Certifying the spin gap of an acyclic C₁₂H₁₄ non-Kekulé diradical in the Hubbard model

The molecule is C₁₂H₁₄, with the SMILES [CH2]C=CC(C=C[CH2])=CC=CC=C. Its 12 carbons, numbered in that order, have one π orbital each, and the 11 bonds are 1–2–…–7, 8–9–10–11–12 and 4–8. The Hamiltonian is H = −t Σ hᵢⱼ + U Σ nᵢ↑nᵢ↓, where hᵢⱼ = Σσ (c†ᵢσ cⱼσ + h.c.) hops along a bond. Here t = 1 and U = 4, so energies are in units of t.

For 12 π electrons in this finite lattice model, E(S) is the lowest energy with total spin S. Which spin lies lowest, and by how much?

Bounds are rounded outwards (lower ones down, upper ones up). Gaps and ratios come from the rounded numbers.

The Hückel levels are ±2.089, ±1.681, ±1.414, ±1.149, ±0.701 and 0 (twice), so 12 free electrons leave an open shell, with two in the two orbitals at 0. That level is spanned by |1⟩ − |3⟩ + |5⟩ − |7⟩ and |1⟩ − |3⟩ + |8⟩ − |10⟩ + |12⟩. Atoms 1, 3, 5, 7, 8, 10 and 12 form one sublattice, against five in the other, so Lieb's theorem gives S = 1, but not the size of the gap. The table has the first four of the seven possible spins.

S | multiplets | free electrons | E(S) ≤ (Lanczos vector)
0 | 226,512 | −14.07 | −6.216
1 | 382,239 | −14.07 | −6.357
2 | 196,625 | −12.67 | −5.644
3 | 44,044 | −10.37 | −4.572

The trial states suggest Δ = E(0) − E(1) ≈ 0.141, but a positive lower bound on Δ needs a lower bound on E(0) above −6.357. We minimize ⟨H⟩ over moments for which ⟨A†B⟩ is a positive semidefinite matrix, and verify the dual solution in interval arithmetic. The sector enters as ⟨A†Z⟩ = 0 for Z = Σnᵢ − 12 and the total Sᶻ − S and S⁺, which annihilate a multiplet's top state. Moments are averaged over particle–hole conjugation and the symmetry (1↔7, 2↔6, 3↔5). Rung 0 draws A and B from 1, cᵢσ, nᵢ, nᵢ↑nᵢ↓, cᵢ↑cᵢ↓ and the spins Sᵢ, and each later rung adds a family, all together with adjoints, spin-rotated images and i ↔ j.

rung | added | moments | seconds | E(0) ≥ | E(1) ≥ | Δ ≥ | Δ ≤
0 | – | 199 and 351 | 0.2 | −14.068 | −14.068 | −7.711 | 7.852
1 | nᵢ↓cᵢ↑ on the 12 atoms | 258 and 474 | 0.4 | −7.497 | −7.180 | −1.140 | 0.964
2 | Sᶻᵢcⱼ↑ + S⁻ᵢcⱼ↓ on the 11 bonds | 446 and 875 | 1.1 | −6.812 | −6.700 | −0.455 | 0.484
3 | Sᶻᵢcₖ↑ + S⁻ᵢcₖ↓ on the 11 pairs i, k two bonds apart | 740 and 1496 | 3.2 | −6.621 | −6.573 | −0.264 | 0.357
4 | c†ᵢσ cⱼσ′ and cᵢσ cⱼσ′ on the 11 bonds | 962 and 2006 | 6.7 | −6.614 | −6.565 | −0.257 | 0.349
5 | c†ⱼ↓cᵢ↑cᵢ↓ on the 11 bonds | 1325 and 2770 | 15 | −6.593 | −6.540 | −0.236 | 0.324
6 | nᵢcⱼ↑ on the 11 bonds | 1788 and 3734 | 33 | −6.535 | −6.497 | −0.178 | 0.281

No rung proves Δ > 0: the last leaves 0.319 between the bounds on E(0), which is 2.3 times the expected gap. The differences of each rung's two lower bounds, −0.317, −0.112, −0.048, −0.049, −0.053 and −0.038 from rung 1 on, are only estimates, and rungs 1, 2, 3, 4, 5 and 6 have the sign opposite to the trial states'.

Fixing Sᶻ = 0 alone could never prove this order, since the triplet has such a component too. At rung 4 the bound with no condition on the spin is −6.637, against −6.614 for S = 0.

Some uncertified moments at rung 6, beside the symmetry-averaged trial states', are:

moment | S = 0, optimum | S = 0, trial | S = 1, optimum | S = 1, trial
⟨Sᶻ₁⟩ | 0.000 | 0.000 | 0.225 | 0.229
⟨Sᶻ₂⟩ | 0.000 | 0.000 | −0.088 | −0.114
⟨Sᶻ₃⟩ | 0.000 | 0.000 | 0.218 | 0.254
⟨Sᶻ₄⟩ | 0.000 | 0.000 | −0.100 | −0.141
⟨Sᶻ₈⟩ | 0.000 | 0.000 | 0.183 | 0.229
⟨Sᶻ₉⟩ | 0.000 | 0.000 | −0.084 | −0.126
⟨Sᶻ₁₀⟩ | 0.000 | 0.000 | 0.174 | 0.208
⟨Sᶻ₁₁⟩ | 0.000 | 0.000 | −0.070 | −0.095
⟨h₁₂⟩ | 1.136 | 1.190 | 1.137 | 1.184
⟨h₂₃⟩ | 0.938 | 0.851 | 0.919 | 0.872
⟨h₃₄⟩ | 0.912 | 0.973 | 0.897 | 0.887
⟨h₄₈⟩ | 0.856 | 0.523 | 0.866 | 0.826
⟨h₈₉⟩ | 1.049 | 1.261 | 1.016 | 0.987
⟨h₉,₁₀⟩ | 1.003 | 0.708 | 1.016 | 1.021
⟨h₁₀,₁₁⟩ | 0.899 | 0.998 | 0.873 | 0.818
⟨h₁₁,₁₂⟩ | 1.160 | 1.052 | 1.167 | 1.221
electrons per orbital at −1.149 | 1.736 | 1.694 | 1.725 | 1.710
electrons per orbital at −0.701 | 1.618 | 1.544 | 1.582 | 1.596
electrons per orbital at 0.000 | 1.000 | 1.000 | 1.000 | 1.000
electrons per orbital at 0.701 | 0.382 | 0.455 | 0.418 | 0.404

For other values of U the first rungs give these lower bounds on Δ.

U | E(1) ≤ | E(0) ≤ | difference | rung 1 | rung 2 | rung 3 | rung 4
1 | −11.445 | −11.350 | 0.095 | −0.374 | −0.142 | −0.089 | −0.081
2 | −9.303 | −9.163 | 0.140 | −0.729 | −0.291 | −0.180 | −0.173
8 | −3.637 | −3.545 | 0.092 | −1.123 | −0.412 | −0.197 | −0.193
16 | −1.896 | −1.847 | 0.049 | −0.738 | −0.244 | −0.089 | −0.087